The cost of spin 39/2 in Ba¹³⁺

In atomic units and in the continuum, 43 electrons around a fixed charge 56 have H = Σ (pᵢ²/2 − 56/rᵢ) + Σ 1/rᵢⱼ, with 903 pairs. E is the lowest energy, and E′ the lowest with 41 spins up and 2 down (total spin at least 39/2). Bound Δ = E′ − E.

Final and intermediate bounds are rounded outwards (lower ones down, upper ones up), with their coefficients rounded in the safe direction. Percentages come from the printed numbers.

1. Bare shells. Each spin has n² places at −1568/n². Freely filled, the shells hold 2, 8, 18, 15. At spin 39/2 they hold 1, 4, 9, 16, 11 up and 1, 1 down. Without repulsion,
E ≥ −1568·(2 + 8/4 + 18/9 + 15/16) = −10878,
E′ ≥ −1568·(2 + 5/4 + 9/9 + 16/16 + 11/25) ≥ −8922.

2. Screened shells. Let v = δ/(e^(δr) − 1). Lowering the centrifugal 1/r² to v² + δv makes −56v solvable (Eckart), with levels −(56/n − nδ/2)²/2 for all ℓ < n. Once n²δ ≥ 112 a level counts as 0, which is higher. The two fillings give at least
S = −(56 − δ/2)² − 4(28 − δ)² − 9(56/3 − 3δ/2)² − (15/2)(14 − 2δ)² = −10878 + 1204δ − 109δ²/2;
S′ = −(56 − δ/2)² − (5/2)(28 − δ)² − (9/2)(56/3 − 3δ/2)² − 8(14 − 2δ)² = −8232 + 896δ − 359δ²/8, if δ ≥ 4.48, which unbinds n = 5 and leaves 11 of the 43 at zero energy.
A cloud with potential Q(1/r − v) turns p²/2 − 56/r into Q/56 of the screened operator plus 1 − Q/56 of the bare one, and each is filled separately.

3. Onsager's inequality. The kernel (1 − e^(−μr))/r < 1/r is positive definite, and completing its square about a potential u(r)/r with u(0) = 0 gives Σ 1/rᵢⱼ ≥ Σ u(rᵢ)/rᵢ − ½∫(u′² + u″²/μ²)dr − 43μ/2. For u = Q(1 − rv) the integral term is Q²(δ + δ³/(5μ²))(15 − π²)/36, and (15 − π²)/36 < 1/7. Here and below, the rows show each energy's best Q from a scan of integers, and one other.
Q = 43, μ = 1.7δ: E ≥ (43/56)S − (13/56)·10878 − (1849/7 + 1849/(35·1.7²) + 43·1.7/2)δ ≥ −10878 + 605.5δ − 41.85δ², at least −8688 for δ = 7.2.
Q = 49, μ = 1.9δ: E ≥ (7/8)S − (1/8)·10878 − (2401/7 + 2401/(35·1.9²) + 43·1.9/2)δ ≥ −10878 + 650.6δ − 47.69δ², at least −8660 for δ = 6.8.
Q = 43, μ = 1.7δ: E′ ≥ (43/56)S′ − (13/56)·8922 − (1849/7 + 1849/(35·1.7²) + 43·1.7/2)δ ≥ −8393 + 369.0δ − 34.46δ², at least −7406 for δ = 5.4.
Q = 48, μ = 1.8δ: E′ ≥ (6/7)S′ − (1/7)·8922 − (2304/7 + 2304/(35·1.8²) + 43·1.8/2)δ ≥ −8331 + 379.8δ − 38.47δ², at least −7394 for δ = 4.9.

4. Trial states. For this bound, take the fillings 1s² 2p⁶ 2s² 3d¹⁰ 3s² 3p⁶ 4f¹⁴ 4s¹ and 1s² 2p⁴ 2s¹ 3d⁵ 3s¹ 3p³ 4f⁷ 4s¹ 4p³ 4d⁵ 5g⁹ 5s¹ 5p¹, which needn't be the atom's own. Average over determinants and drop exchange. By Newton's theorem each pair repels by at most ⟨1/r⟩ of its later member, so each subshell sees a point charge Z* and can be hydrogenic. Within a nodeless one there is a further factor 1 − C(4n, 2n)/16ⁿ, at most 5/8 for 1s, 0.73 for 2p, 0.78 for 3d, 0.81 for 4f and 0.83 for 5g. Some combination of hydrogenic 2p, 3p, 4p and 5p is orthogonal to the 2p, 3p and 4p already chosen, and serves as 5p with energy at most −Z*²/50; likewise for 2s, 3s, 3p, 4s, 4p, 4d and 5s.
1s²: Z* = 56 − 5/16 = 55.6875, energy −2·55.6875²/2 ≤ −3101
2p⁶: Z* = 56 − 2 − 2.5·0.73 = 52.175, energy −6·52.175²/8 ≤ −2041
2s²: Z* = 56 − 8 − 0.5 = 47.5, energy −2·47.5²/8 ≤ −564
3d¹⁰: Z* = 56 − 10 − 4.5·0.78 = 42.49, energy −10·42.49²/18 ≤ −1003
3s²: Z* = 56 − 20 − 0.5 = 35.5, energy −2·35.5²/18 ≤ −140
3p⁶: Z* = 56 − 22 − 2.5 = 31.5, energy −6·31.5²/18 ≤ −330
4f¹⁴: Z* = 56 − 28 − 6.5·0.81 = 22.735, energy −14·22.735²/32 ≤ −226
4s¹: Z* = 56 − 42 = 14, energy −14²/32 ≤ −6.1
The sum is −7411.1, and rounding up, E ≤ −7411.
1s²: Z* = 56 − 5/16 = 55.6875, energy −2·55.6875²/2 ≤ −3101
2p⁴ (3↑, 1↓): Z* = 56 − 2 − 1.5·0.73 = 52.905, energy −4·52.905²/8 ≤ −1399
2s¹ (1↑, 0↓): Z* = 56 − 6 = 50, energy −50²/8 ≤ −312
3d⁵ (5↑, 0↓): Z* = 56 − 7 − 2·0.78 = 47.44, energy −5·47.44²/18 ≤ −625
3s¹ (1↑, 0↓): Z* = 56 − 12 = 44, energy −44²/18 ≤ −107
3p³ (3↑, 0↓): Z* = 56 − 13 − 1 = 42, energy −3·42²/18 = −294
4f⁷ (7↑, 0↓): Z* = 56 − 16 − 3·0.81 = 37.57, energy −7·37.57²/32 ≤ −308
4s¹ (1↑, 0↓): Z* = 56 − 23 = 33, energy −33²/32 ≤ −34
4p³ (3↑, 0↓): Z* = 56 − 24 − 1 = 31, energy −3·31²/32 ≤ −90
4d⁵ (5↑, 0↓): Z* = 56 − 27 − 2 = 27, energy −5·27²/32 ≤ −113
5g⁹ (9↑, 0↓): Z* = 56 − 32 − 4·0.83 = 20.68, energy −9·20.68²/50 ≤ −76
5s¹ (1↑, 0↓): Z* = 56 − 41 = 15, energy −15²/50 = −4.5
5p¹ (1↑, 0↓): Z* = 56 − 42 = 14, energy −14²/50 ≤ −3.9
The sum is −6467.4, and rounding up, E′ ≤ −6467.

Result: Δ ≥ 7411 − 7394 = 17 and Δ ≤ 8660 − 6467 = 2193. So the ground state of Ba¹³⁺ has spin at most 37/2. The bare shells alone give Δ ≥ −1511, so the proof needs the screening. The interval from 17 to 2193 is 111% as wide as the bare value of Δ, which step 1 puts at 10878 − 8922 = 1956. A numerical mean field gives −7829 and −6772, so Δ ≈ 1057 (uncertified).

Second case. The cost of spin 39/2 in Tb²²⁺. 43 electrons around a fixed charge 65 have H = Σ (pᵢ²/2 − 65/rᵢ) + Σ 1/rᵢⱼ, with 903 pairs.

1. Bare shells. Each spin has n² places at −4225/(2n²). Freely filled, the shells hold 2, 8, 18, 15. At spin 39/2 they hold 1, 4, 9, 16, 11 up and 1, 1 down. Without repulsion,
E ≥ −(4225/2)·(2 + 8/4 + 18/9 + 15/16) = −468975/32 ≥ −14656,
E′ ≥ −(4225/2)·(2 + 5/4 + 9/9 + 16/16 + 11/25) = −96161/8 ≥ −12021.

2. Screened shells. The two fillings give at least
S = −(65 − δ/2)² − 4(65/2 − δ)² − 9(65/3 − 3δ/2)² − (15/2)(65/4 − 2δ)² = −468975/32 + 2795δ/2 − 109δ²/2;
S′ = −(65 − δ/2)² − (5/2)(65/2 − δ)² − (9/2)(65/3 − 3δ/2)² − 8(65/4 − 2δ)² = −88725/8 + 1040δ − 359δ²/8, if δ ≥ 5.2, which unbinds n = 5 and leaves 11 of the 43 at zero energy.

3. Onsager's inequality. The kernel (1 − e^(−μr))/r < 1/r is positive definite, and completing its square about a potential u(r)/r with u(0) = 0 gives Σ 1/rᵢⱼ ≥ Σ u(rᵢ)/rᵢ − ½∫(u′² + u″²/μ²)dr − 43μ/2.
Q = 43, μ = 1.7δ: E ≥ (43/65)S − (22/65)·14656 − (1849/7 + 1849/(35·1.7²) + 43·1.7/2)δ ≥ −14656 + 605.5δ − 36.06δ², at least −12115 for δ = 8.4.
Q = 49, μ = 1.9δ: E ≥ (49/65)S − (16/65)·14656 − (2401/7 + 2401/(35·1.9²) + 43·1.9/2)δ ≥ −14656 + 650.6δ − 41.09δ², at least −12081 for δ = 7.9.
Q = 43, μ = 1.7δ: E′ ≥ (43/65)S′ − (22/65)·12021 − (1849/7 + 1849/(35·1.7²) + 43·1.7/2)δ ≥ −11406 + 369.0δ − 29.69δ², at least −10260 for δ = 6.2.
Q = 48, μ = 1.8δ: E′ ≥ (48/65)S′ − (17/65)·12021 − (2304/7 + 2304/(35·1.8²) + 43·1.8/2)δ ≥ −11334 + 379.8δ − 33.14δ², at least −10246 for δ = 5.7.

4. Trial states.
1s²: Z* = 65 − 5/16 = 64.6875, energy −2·64.6875²/2 ≤ −4184
2p⁶: Z* = 65 − 2 − 2.5·0.73 = 61.175, energy −6·61.175²/8 ≤ −2806
2s²: Z* = 65 − 8 − 0.5 = 56.5, energy −2·56.5²/8 ≤ −798
3d¹⁰: Z* = 65 − 10 − 4.5·0.78 = 51.49, energy −10·51.49²/18 ≤ −1472
3s²: Z* = 65 − 20 − 0.5 = 44.5, energy −2·44.5²/18 ≤ −220
3p⁶: Z* = 65 − 22 − 2.5 = 40.5, energy −6·40.5²/18 ≤ −546
4f¹⁴: Z* = 65 − 28 − 6.5·0.81 = 31.735, energy −14·31.735²/32 ≤ −440
4s¹: Z* = 65 − 42 = 23, energy −23²/32 ≤ −16
The sum gives E ≤ −10482.
1s²: Z* = 65 − 5/16 = 64.6875, energy −2·64.6875²/2 ≤ −4184
2p⁴ (3↑, 1↓): Z* = 65 − 2 − 1.5·0.73 = 61.905, energy −4·61.905²/8 ≤ −1916
2s¹ (1↑, 0↓): Z* = 65 − 6 = 59, energy −59²/8 ≤ −435
3d⁵ (5↑, 0↓): Z* = 65 − 7 − 2·0.78 = 56.44, energy −5·56.44²/18 ≤ −884
3s¹ (1↑, 0↓): Z* = 65 − 12 = 53, energy −53²/18 ≤ −156
3p³ (3↑, 0↓): Z* = 65 − 13 − 1 = 51, energy −3·51²/18 ≤ −433
4f⁷ (7↑, 0↓): Z* = 65 − 16 − 3·0.81 = 46.57, energy −7·46.57²/32 ≤ −474
4s¹ (1↑, 0↓): Z* = 65 − 23 = 42, energy −42²/32 ≤ −55
4p³ (3↑, 0↓): Z* = 65 − 24 − 1 = 40, energy −3·40²/32 = −150
4d⁵ (5↑, 0↓): Z* = 65 − 27 − 2 = 36, energy −5·36²/32 ≤ −202
5g⁹ (9↑, 0↓): Z* = 65 − 32 − 4·0.83 = 29.68, energy −9·29.68²/50 ≤ −158
5s¹ (1↑, 0↓): Z* = 65 − 41 = 24, energy −24²/50 ≤ −11
5p¹ (1↑, 0↓): Z* = 65 − 42 = 23, energy −23²/50 ≤ −10
The sum gives E′ ≤ −9068.

Result: Δ ≥ 10482 − 10246 = 236 and Δ ≤ 12081 − 9068 = 3013. So the ground state of Tb²²⁺ has spin at most 37/2. The bare shells alone give Δ ≥ −1539, so the proof needs the screening. The interval from 236 to 3013 is 105% as wide as the bare value of Δ, which step 1 puts at 14656 − 12021 = 2635. A numerical mean field gives −11029 and −9463, so Δ ≈ 1566 (uncertified).